Is there a bond in the 6hπu state of Li₂⁵⁺?

An electron in ℝ³ has H = −½Δ − 3/r_A − 3/r_B in atomic units, with A and B fixed R apart. In ξ = (r_A+r_B)/R and η = (r_B−r_A)/R, the level that becomes 6h in the united atom, 6hπu, has axial angular momentum m = 1, no node in ξ and 4 nodes in η. With its energy E(R), does W = E + 9/R have a well, or dip under its limit at infinite R?

Bounds are rounded outwards (lower ones down, upper ones up), with distances after "good to" rounded up. The percentage and the limit on t come from the printed numbers, and are rounded down.

At large R, 6hπu becomes the symmetric pair of n = 4 parabolic states with n₁ = 0, n₂ = 2, at −9/32. There W ≈ −9/32 + 6/R − 12/R² − 24/R³ (uncertified), which repels at long range through the charges 3 and 2 of the fragments.

With E = −2p²/R², 2r_Ar_B(H−E) is the sum of X = −∂(ξ²−1)∂ + 1/(ξ²−1) + p²(ξ²−1) − 6Rξ on ξ > 1 and Y = −∂(1−η²)∂ + 1/(1−η²) + p²(1−η²) on |η| < 1. X's lowest eigenvalue α and Y's fifth β grow with p and cancel at the level, so 6hπu lies above a trial energy exactly when α + β > 0 there. On Laguerre and Legendre series, X and Y are diagonal plus a sum of squares. Dropping the squares beyond a cut gives exact floors under α and β, and zeroing the coefficients beyond it gives ceilings. At R = 20, cuts at N Laguerre and L Legendre terms of the right parity give:
N | L | W ≥ | W ≤ | above −9/32?
2 | 4 | −0.079 | −0.015 | yes
2 | 5 | −0.058 | −0.027 | yes
2 | 6 | −0.035 | −0.029 | yes
3 | 7 | −0.031 | −0.030 | yes

By the virial theorem the product RE falls as R grows, with slope −⟨−½Δ⟩. So a floor under E at R keeps W ≥ −9/32 inwards as far as (RE + 9)/(−9/32). From R = 120:
E(120) ≥ −0.308, so RW ≥ 120×(−0.308) + 9 = −27.96, good to 100.
E(100) ≥ −0.313, so RW ≥ 100×(−0.313) + 9 = −22.3, good to 80.
E(80) ≥ −0.321, so RW ≥ 80×(−0.321) + 9 = −16.68, good to 60.
E(60) ≥ −0.335, so RW ≥ 60×(−0.335) + 9 = −11.1, good to 40.
E(40) ≥ −0.365, so RW ≥ 40×(−0.365) + 9 = −5.6, good to 20.
E(20) ≥ −0.481, so RW ≥ 20×(−0.481) + 9 = −0.62, good to 3.
E(3) ≥ −0.521, so RW ≥ 3×(−0.521) + 9 = 7.437, which isn't negative.
These 7 steps (30 ms) prove W ≥ −9/32 for all R ≤ 120. They exclude neither a well above −9/32 nor one beyond 120. The 6/R alone would allow steps of 6/(9/32) ≈ 21.3; the first is 20, and the shortest but the last 17.

At R = 20, E ≤ −0.4800 lies at least 0.198 under −9/32, which is at least 44% of the repulsion 9/20. Multiplying both charges by t and dividing R by t multiplies E by t² and the repulsion by t³, so 6hπu would dip under its limit for t < 0.44.